The best order of 5 unequal ions in a linear harmonic trap

5 classical particles move on the x axis: 1 of kind A (charge q = 1, trap energy 0.5x² + 0.1x) and 4 of kind B (charge q = 1, trap energy 0.5x² − 0.1x). A pair at distance r adds qq′/r. Find the order in the ground state, and enclose its energy E₀.

Bounds, including the cost of other orders, are rounded outwards (lower ones down, upper ones up), and the closest rival's energy down and its slack up. Percentages come from the printed bounds.

In a fixed order each pair energy is convex in x′ − x, so it lies above its tangent at trial positions, a constant force qq′/r². The particles then decouple. With G the net force on one from the others and the linear term, minimizing kx²/2 − Gx, where k = q, gives E ≥ E_trial − Σ (kx − G)²/(2k) for that whole order. Take ABBBB at −1.72, −0.76, 0.07, 0.9, 1.82. For each later particle, a row gives the distance, the pair energy and the force on that particle.
A₁ | 0.96, 1.041667, 1.085 | 1.79, 0.558659, 0.312 | 2.62, 0.381679, 0.146 | 3.54, 0.282486, 0.08
B₂ | 0.83, 1.204819, 1.452 | 1.66, 0.60241, 0.363 | 2.58, 0.387597, 0.15
B₃ | 0.83, 1.204819, 1.452 | 1.75, 0.571429, 0.327
B₄ | 0.92, 1.086957, 1.181
particle | G | kx | slack
A₁ | −1.723 | −1.72 | 4.5×10⁻⁶
B₂ | −0.78 | −0.76 | 0.00020
B₃ | 0.085 | 0.07 | 0.00011
B₄ | 0.88 | 0.9 | 0.00020
B₅ | 1.838 | 1.82 | 0.00016
The rows' pair energies sum to 2.264491 + 2.194826 + 1.776248 + 1.086957, and the trap adds 3.456650. The minimum for ABBBB is therefore in [10.7784, 10.7792].

trial for ABBBB | lower | upper | gap/E₀
equal spacing 0.9 from −1.7, matched to the equilibrium | 10.59 | 10.82 | 2.1%
equilibrium rounded to 0.1 | 10.62 | 10.80 | 1.7%
equilibrium rounded to 0.01 | 10.77846 | 10.77918 | 0.0067%
equilibrium rounded to 0.001 | 10.779066 | 10.779082 | 0.00015%

The closest rival, BABBB, taken at −1.69, −0.78, 0.06, 0.89, 1.82, has the unbalanced forces 0.024, −0.036, 0.009, 0.014, −0.012, so it can't go below its energy less its slack, 10.965 − 0.002 = 10.963. Certifying all 5 orders at their equilibria, in interval arithmetic, took under 0.01 s.
rank | order | spacings | E, at least
1 | ABBBB | 0.96, 0.83, 0.83, 0.93 | 10.779079
2 | BABBB | 0.90, 0.84, 0.83, 0.93 | 10.965
3 | BBABB | 0.91, 0.81, 0.84, 0.93 | 11.129
4 | BBBAB | 0.91, 0.81, 0.80, 0.94 | 11.294
5 | BBBBA | 0.92, 0.82, 0.81, 0.89 | 11.476
The first equilibrium's energy is at most 10.779080. So 10.779079 ≤ E₀ ≤ 10.779080, and the ground state is ABBBB. Any other order costs at least 0.18 more, about 1.7% of E₀.